Closed-walk bounds for the Γ-matrix Kitaev model on a 3/10-depleted square lattice, K = (3, 1, 3, 3)

Spins 3/2, each with five anticommuting Hermitian matrices Γ that square to 1, sit on an infinite square lattice with 3/10 of its sites removed. Its 2D cell has seven sites (A1, A2, B1, B2, C, D1, D2), and B1(−1,0) is B1 shifted by (−1,0) cells. Each cell's nine bonds form four symmetry classes:
class 1, K₁ = 3: A1–B1, A1–B1(−1,0), A2–B2, A2–B2(1,0) (making chains)
class 2, K₂ = 1: A1–C(0,1), A2–C (making three-site paths)
class 3, K₃ = 3: A1–D1, A2–D2 (making dimers)
class 4, K₄ = 3: D1–D2 (making dimers)
A site uses a different Γ for each of its bonds in H = Σ K ΓᵢΓⱼ. Bound the ground-state energy per site, e, without assuming a flux sector.

Bounds are rounded outwards (lower ones down, upper ones up). Gaps come from the printed bounds.

Kitaev's mapping turns H into free Majorana fermions with conserved bond signs uᵢⱼ = −uⱼᵢ = ±1. For the best signs, e = −⟨|ε|⟩/2, averaged over the eigenvalues ε of Mᵢⱼ = iKuᵢⱼ. Row sums show |ε| ≤ 10. The moments μₙ = ⟨εⁿ⟩ count closed walks, and odd loops cancel against their reverses. Let w₁, w₂, w₃ be the mean product of iu around these loops, from −1 (π flux) to 1:
w₁: A1–B1–A1(1,0)–C(1,1)–A2(1,1)–B2(1,1)–A2(0,1)–C(0,1), one octagon a cell
w₂: A1–B1–A1(1,0)–D1(1,0)–D2(1,0)–A2(1,0)–B2(1,0)–A2–D2–D1, one decagon a cell
w₃: A1–B1–A1(1,0)–B1(1,0)–A1(2,0)–C(2,1)–A2(2,1)–B2(2,1)–A2(1,1)–B2(1,1)–A2(0,1)–C(0,1), one dodecagon a cell
With ΣK² = 28 at A1, 18 at B1, 2 at C and 18 at D1,
  μ₂ = 130/7
  μ₄ = 4598/7
  μ₆ = 184372/7
  μ₈ = 1120250 + (1296/7)w₁
  μ₁₀ = 49368460 + 25920w₁ + (1180980/7)w₂
  μ₁₂ = 15595183820/7 + 2402784w₁ + (184232880/7)w₂ + (157464/7)w₃

Per cell, M maps the amplitudes of three B and C sites onto only two A sites, so 1/7 of the modes are zero in every sector. Leaving those out makes μ₀ = 6/7. Cauchy–Schwarz gives e ≥ −√(μ₀μ₂)/2 ≥ −1.9949. An even polynomial that touches t = |ε| from above at 5/2 and 13/2 uses more:
  1643525 + 386364t² − 7248t⁴ + 64t⁶ − 1516320t = (2t − 5)²(2t − 13)²(389 + 72t + 4t²) ≥ 0.
Averaging gives 1516320⟨|ε|⟩ ≤ 38561974/7 for any flux. So e ≥ −19280987/10614240 > −1.8166.

For a trial sector, take u = 1 along each bond as listed, but −1 on A1(0,1)–B1(−1,1) and A2(0,1)–B2(0,1), repeated by (1,0) and (0,2). Then w₁ = −1, w₂ = 1 and w₃ = 1, and this sector has μ₄ = 4598/7 and μ₆ = 184372/7. Hölder's inequality gives e ≤ −√(μ₂³/μ₄)/2 ≤ −1.5613, and polynomials under |ε| of degree 8, 12, 16, 20 and 60 give −1.6808, −1.7346, −1.7529, −1.7585 and −1.7700. An uncertified band sum is −1.7715.

Any even polynomial above |ε| on [0, 10] bounds e from below once every loop is given its worst flux. A linear program picks one of each degree, and Sturm's theorem checks it. The last two columns describe the uncertified optimum, and like the gap they use the loop relations.
degree | loop types | e ≥ | with loop relations | relative gap to −1.7700 | touches at t | w₁, w₂, w₃
2 | 0 | −1.9949 | −1.9949 | 13% | 4.7 | –
4 | 0 | −1.9262 | −1.9262 | 8.8% | 4.2, 10.0 | –
6 | 0 | −1.8163 | −1.8163 | 2.6% | 2.5, 6.4 | –
8 | 1 | −1.8078 | −1.8078 | 2.1% | 2.4, 6.3, 10.0 | −1
10 | 2 | −1.7892 | −1.7892 | 1.1% | 1.9, 5.2, 6.9 | −1, 1
12 | 3 | −1.7876 | −1.7876 | 0.99% | 1.8, 5.1, 6.8, 10.0 | −1, 1, 1
14 | 5 | −1.7828 | −1.7827 | 0.72% | 1.6, 4.1, 5.9, 7.0 | −1, 1, 1
16 | 6 | −1.7821 | −1.7820 | 0.68% | 1.6, 3.9, 5.8, 7.0, 10.0 | −1, 1, 1
18 | 12 | −1.7785 | −1.7782 | 0.46% | 1.3, 2.8, 5.1, 6.4, 7.1 | −1, 1, 1
20 | 15 | −1.7781 | −1.7777 | 0.44% | 1.3, 2.8, 5.1, 6.3, 7.1 | −1, 1, 1
Two loops of type 1 merge into one of type 3, whose sign is their product. That relation requires −2w₁ − w₃ ≤ 1. Without the relations, the optimum at degree 18 has w₁ = −1 and w₃ = −1, which makes the left side 3.

The best lower bound is the table's entry for degree 20 with loop relations, from a separate polynomial that isn't printed. So −1.7777 ≤ e ≤ −1.7700. At degree 20 with the loop relations, w₂ ≤ −0.78 would force e ≥ −1.7698, so over 11% of those decagons have zero flux. The 0.0077 between the bounds is too wide for this energy argument to fix the sign of w₁, w₂ or w₃.